A ground-state bootstrap for a spin-½ chain with XIZ and XXZ terms

Each site n ∈ ℤ has a spin ½, with Pauli matrices Xₙ, Yₙ, Zₙ, and

H = Σₙ [XₙZₙ₊₂ + 0.25 XₙXₙ₊₁Zₙ₊₂].

Without a trial state, bound ⟨XₙZₙ₊₂⟩ and the energy per site, e, in every translation-invariant ground state.

Bounds are rounded outwards (lower ones down, upper ones up). Widths and percentages come from the printed bounds.

A ground state is stationary and no local operator A can lower its energy, so ⟨[H, A]⟩ = 0 and ⟨A†[H, A]⟩ ≥ 0. Here

[H, Xₙ] = 2i(Xₙ₋₂Yₙ + 0.25Xₙ₋₂Xₙ₋₁Yₙ),
[H, Yₙ] = 2i(−Xₙ₋₂Xₙ + ZₙZₙ₊₂ − 0.25Xₙ₋₂Xₙ₋₁Xₙ + 0.25Xₙ₋₁ZₙZₙ₊₁ + 0.25ZₙXₙ₊₁Zₙ₊₂),
[H, Zₙ] = 2i(−YₙZₙ₊₂ − 0.25Xₙ₋₁YₙZₙ₊₁ − 0.25YₙXₙ₊₁Zₙ₊₂).

A semidefinite program over locally translation-invariant density matrices on four spins gives only ⟨XₙZₙ₊₂⟩ ≤ 1. Each line adds one equation, or the real part of one inequality, rescaled and with its strings translated to the origin. It was picked for its gain and brevity, from up to 12 violated ones tried at that step. Its value at the previous optimum and the program's new bound follow. Any last steps that gained almost nothing are left out.
- A = Y₁Y₂: ⟨8X₁Z₃ + X₁X₂Z₃⟩ ≤ 0 (was 8.00), and now ⟨XₙZₙ₊₂⟩ ≤ 0.089.
- A = Y₁ − 2Y₁X₂ − iZ₁X₂: ⟨7Z₁ − 2X₁Z₂ − 30X₁Z₃ + 10X₁X₂Z₃ + 8X₁Z₃X₄ + 2X₁X₂Z₃X₄⟩ ≥ 0 (was −15.28), and now ⟨XₙZₙ₊₂⟩ ≤ 0.073.
- A = Z₁ − Z₁X₂: ⟨2X₁Z₃ − X₁X₂Z₃⟩ ≤ 0 (was 0.72), and now ⟨XₙZₙ₊₂⟩ ≤ 0.001.

Starting afresh from e ≤ 1.030:
- A = Y₁X₂ − 2iY₁Y₂: ⟨8X₁ + 38X₁Z₃ + 5X₁X₂Z₃ + 8X₁Z₂Z₃ + 8X₁Z₃Z₄ + 2X₁X₂Z₃Z₄⟩ ≤ 0 (was 45.39), and now e ≤ 0.321.
- A = 2Y₁X₂ + 2iY₁Y₂ + iZ₁X₂: ⟨32X₁ + 16Z₁ − 16X₁X₂ + 4X₁Z₂ − 16Z₁Z₂ − 120X₁Z₃ − X₁X₂Z₃ + 32X₁Z₂Z₃ + 32X₁Z₃Z₄ + 8X₁X₂Z₃Z₄⟩ ≥ 0 (was −116.81), and now e ≤ 0.145.
- A = 2Z₁ − Y₁Y₂ + 2Z₁X₂: ⟨8X₁X₂ + 9Z₁Z₂ − X₁X₃ − 36X₁Z₃ + 4X₁X₂X₃ − 23X₁X₂Z₃ − 4X₁Z₂Z₄ − 4X₁Y₃Y₄ − X₁X₂Y₃Y₄ − X₁Z₂X₃Z₄⟩ ≥ 0 (was −20.00), and now e ≤ 0.072.
No short condition was found that clearly improves ⟨XₙZₙ₊₂⟩ ≥ −1.

The state may be averaged over complex conjugation and over the Pauli strings that commute with H, which settles many equations. With the remaining ones that fit the window (for single strings A within it), and the inequalities of all A on k adjacent spins, the bounds are as follows. Widths are those of e, relative to the estimate |e| ≈ 0.72207 from the trial state below.

spins | k | equations | ⟨XₙZₙ₊₂⟩ | e | width / |e| | time
3 | 1 | 1 | −1 to 0.206 | −1.031 to 0.001 | 143% | 0.06 s
4 | 2 | 6 | −1 to 0.001 | −1.030 to 0.001 | 143% | 0.1 s
5 | 3 | 28 | −0.691 to −0.535 | −0.7568 to −0.579 | 25% | 1 s
6 | 3 | 120 | −0.689 to −0.537 | −0.756 to −0.580 | 24% | 23 s

A matrix-product state of bond dimension 32 has ⟨XₙZₙ₊₂⟩ = −0.6238 and proves e ≤ −0.72207. On five spins:

conditions | ⟨XₙZₙ₊₂⟩
equations only | −0.706 to 0.706
equations, k = 1 | −0.706 to 0.140
equations, k = 2 | −0.706 to 0.001
equations, k = 3 | −0.691 to −0.535
e ≤ −0.72207 only | −0.707 to −0.600
equations, k = 3, e ≤ −0.72207 | −0.691 to −0.610

The interval from commutators, of width 0.156, is 1.5 times wider than the one from the trial energy, of width 0.107. On five spins positivity alone gives e ≥ −0.7628, and commutators raise that to −0.7568, closing about 15% of its gap to −0.72207. Without a trial state, the best bounds are −0.689 ≤ ⟨XₙZₙ₊₂⟩ ≤ −0.537 and −0.756 ≤ e ≤ −0.580. They come from the first table's row for six spins. The programs' certificates are not printed.